Three electrons on a sphere

Three electrons move on a continuous sphere of radius R = 3 bohr. In units of R and ħ²/mR², and with angular momenta l, H = Σ½lᵢ² + ΣV over three pairs, with V = 3/r along the chord r. E is the lowest level of symmetry ²Dᵉ.

Bounds are rounded outwards (lower ones down, upper ones up); a tiny safety margin can shift even round values. Gaps come from the printed numbers.

Shells l = 0, 1, 2, 3, … have energies 0, 1, 3, 6, … This symmetry first occurs in the configuration sp², and has 1, 1, 3, 1, 2, 2, 6, … multiplets at kinetic energies 2, 3, 5, 6, 7, 9, 10, … So r ≤ 2 gives E ≥ 2 + 3 × 1.5 = 6.5.

In Legendre polynomials 1/r = ΣPₖ and r = 4/3 − (4/5)P₁ − (4/21)P₂ − … By exchange symmetry and angular momentum J, that state and the first of some other symmetries have these numbers of pairs.
pair | J | ⟨1/r⟩ = ⟨P₀⟩ + ⟨P₁⟩ + … | ⟨r⟩ | ²Dᵉ | ⁴Pᵉ | ²Pᵉ | ²Sᵉ
sp, antisymmetric | 1 | 1 − 1/3 = 2/3 | 8/5 | 3/2 | 2 | 1/2 | 3/2
sp, symmetric | 1 | 1 + 1/3 = 4/3 | 16/15 | 1/2 | 0 | 3/2 | 1/2
p², antisymmetric | 1 | 1 + 0 − 1/5 = 4/5 | 48/35 | 0 | 1 | 1 | 0
p², symmetric | 0 | 1 + 0 + 2/5 = 7/5 | 44/35 | 0 | 0 | 0 | 1
p², symmetric | 2 | 1 + 0 + 1/25 = 26/25 | 232/175 | 1 | 0 | 0 | 0
For ²Dᵉ, first order is 2 + 3 × (1.0000 + 0.6667 + 1.0400), so E ≤ 10.121. Bazley's V ≥ Π(ΠV⁻¹Π)⁻¹Π, with Π projecting on this configuration, puts 1/⟨r⟩ for ⟨1/r⟩, giving 2 + 3 × (0.9375 + 0.4688 + 0.7543) ≈ 8.482, but the untouched levels start at 3, so only that much is proved.

Projecting V + c on all products under a kinetic cut leaves the others above cut − 3c. For example 1/(V + 12) ≈ 0.0682 − 0.0101P₁ − 0.00743P₂ − 0.00576P₃ − … Against Rayleigh–Ritz there, relative to the Coulomb shift 6.72:
cut | multiplets | c | lower | upper | gap | time
5 | 2 | 0 | 5.000 | 9.492 | 67% | 10 ms
10 | 10 | 0.4 | 8.670 | 8.777 | 1.6% | 40 ms
17 | 28 | 2.7 | 8.698 | 8.731 | 0.49% | 0.13 s
30 | 64 | 7 | 8.707 | 8.723 | 0.24% | 0.58 s
45 | 132 | 12 | 8.7105 | 8.7198 | 0.14% | 3.4 s
At the last cut c = 0 would give 8.7058. Altogether 8.7105 ≤ E ≤ 8.7198. In the trial state's main configurations, the projected (and trial) state has weight 0.738 (0.730) in sp², 0.159 (0.162) in s²d, 0.078 (0.081) in p²d, 0.011 (0.011) in spf and 0.009 (0.010) in sd², and its pairs average P₁ ≈ −0.283 (−0.285), P₂ ≈ −0.042 (−0.044) and P₃ ≈ 0.012 (0.013).

The same method encloses those other symmetries' lowest levels.
symmetry | first in | first order | lowest level | against E
⁴Pᵉ | sp² | 2 + 3 × (1.3333 + 0.8000) ≈ 8.400 | [8.1826, 8.1837] | 0.5268 to 0.5372 below
²Pᵉ | sp² | 2 + 3 × (0.3333 + 2.0000 + 0.8000) ≈ 11.400 | [9.639, 9.666] | 0.9192 to 0.9555 above
²Sᵉ | sp² | 2 + 3 × (1.0000 + 0.6667 + 1.4000) ≈ 11.200 | [9.632, 9.684] | 0.9122 to 0.9735 above